A particle in a dodecomino

· A B C ·
D E F G ·
H I J K L

A to L are unit squares. Bound the lowest eigenvalue λ of the continuum −∇² in the lettered region, with ψ = 0 on its walls. Then bound the probabilities of some well-occupied squares.

Bounds, including those on probabilities, are rounded outwards (lower ones down, upper ones up). Gaps and the probabilities' ranges come from the printed bounds.

Enlarging the region lowers λ, so the enclosing 5×3 box gives λ ≥ π²(1/25 + 1/9) ≥ 1.491. Rounding it into a disc of the same area 12 also lowers it (Faber–Krahn), so λ ≥ 2.4048²π/12 ≥ 1.514. Along a wall-to-wall chord of length ℓ, the kinetic energy is at least π²/ℓ² per unit probability. Summed over the axis-parallel chords through a point, 1/ℓ² is 1/25 + 1/9 = 34/225 in I, J and K; 1/16 + 1/9 = 25/144 in E, F and G; 1/9 + 1/9 = 2/9 in A, B and C; 1/25 + 1/4 = 29/100 in H; 1/16 + 1/4 = 5/16 in D; 1/25 + 1 = 26/25 in L. So λ ≥ 34π²/225 ≥ 1.491.

The inscribed 3×3 rectangle ABCEFGIJK gives λ ≤ 2π²/9 ≤ 2.194. A better trial state mixes the normalized ground states of two rectangles, each extended by zero: u₁ on ABCEFGIJK (3×3, level 2.194) and u₂ on DEFGHIJK (4×2, level 3.085). Where they overlap, (∫uᵢuⱼ, ∫∇uᵢ·∇uⱼ) is (0.722, 1.24) for u₁u₂. These are rounded to the safe side, and ψ = 10u₁ + 3u₂ has ∫ψ² ≥ 152.32 and ∫|∇ψ|² ≤ 321.565, so λ ≤ 2.112.

Hersch's method gives each shared edge its own number p, and adds p∫ψ² over that edge to the energy on one side and −p∫ψ² on the other, which changes nothing in total. Each square then separates into intervals with these Robin coefficients at their ends (∞ at walls), and λ is at least the lowest square's level. The table gives each interval's two coefficients and its ground state, with rounded constants and coordinates measured within the square, and adds up the exact levels, each rounded down.

square | x ends: ground state | y ends: ground state | level ≥
A | (∞, −0.27): sin(1.38x) | (−1, ∞): (1−y) | 1.896
B | (0.27, 0.71): cos(0.933x − 0.28) | (−0.64, ∞): sin(1.00(1−y)) | 0.869 + 1.005 = 1.874
C | (−0.71, ∞): sin(0.906(1−x)) | (−0.62, ∞): sin(1.03(1−y)) | 0.821 + 1.057 = 1.878
D | (∞, −1.42): sinh(1.17x) | (0.44, ∞): sin(1.81(1−y)) | −1.371 + 3.273 = 1.902
E | (1.42, −0.23): sin(0.781x + 0.50) | (0.48, 1): cos(1.13y − 0.40) | 0.610 + 1.271 = 1.881
F | (0.23, 0.65): cos(0.887x − 0.25) | (0.57, 0.64): cos(1.05y − 0.50) | 0.785 + 1.096 = 1.881
G | (−0.65, ∞): sin(0.990(1−x)) | (0.37, 0.62): cos(0.950y − 0.37) | 0.979 + 0.902 = 1.881
H | (∞, −0.87): sin(0.616x) | (∞, −0.44): sin(1.23y) | 0.380 + 1.503 = 1.883
I | (0.87, −0.15): cos(0.687x − 0.90) | (∞, −0.48): sin(1.19y) | 0.472 + 1.407 = 1.879
J | (0.15, 0.64): cos(0.833x − 0.18) | (∞, −0.57): sin(1.09y) | 0.694 + 1.184 = 1.878
K | (−0.64, 2.84): sin(0.468(1−x) + 0.16) | (∞, −0.37): sin(1.29y) | 0.219 + 1.668 = 1.887
L | (−2.84, ∞): sinh(2.82(1−x)) | (∞, ∞): sin(πy) | −7.952 + 9.869 = 1.917

Hence λ ≥ 1.874, set by B. Subdividing tightens this. Each row below uses the optimal p on its grid for the lower bound, and Rayleigh–Ritz with piecewise biquadratic functions for the upper one. Graded parts grow as 1:3:5:… from both ends.

parts per side | numbers p | functions | lower | upper | gap/upper | time
1 | 16 | 33 | 1.882 | 1.948 | 3.4% | 7 ms
2 equal | 80 | 161 | 1.905 | 1.939 | 1.8% | 20 ms
4 equal | 352 | 705 | 1.920 | 1.936 | 0.83% | 30 ms
8 equal | 1472 | 2945 | 1.9276 | 1.9344 | 0.35% | 0.1 s
8 graded | 1472 | 2945 | 1.9303 | 1.9339 | 0.19% | 0.2 s
16 graded | 6016 | 12033 | 1.93271 | 1.93372 | 0.052% | 0.7 s

The certificate's 1.874 closes 86% of the gap between Faber–Krahn's 1.514 and the upper bound 1.93372.

Add a potential ±v where the ground state has probability P. As a trial state it gives λ(±v) ≤ λ ± vP, so with λ ≤ 1.93372, Hersch's lower bounds on λ(+v) and λ(−v) confine P.

place | v | λ(+v) ≥ | λ(−v) ≥ | proved range of P | best trial state
F | 0.2 | 1.99365 | 1.86867 | 29.9% to 32.6% | 31.3%
E | 0.2 | 1.96934 | 1.89275 | 17.8% to 20.5% | 19.1%
J | 0.5 | 1.98329 | 1.87502 | 9.9% to 11.8% | 10.8%
B | 0.5 | 1.97574 | 1.88279 | 8.4% to 10.2% | 9.3%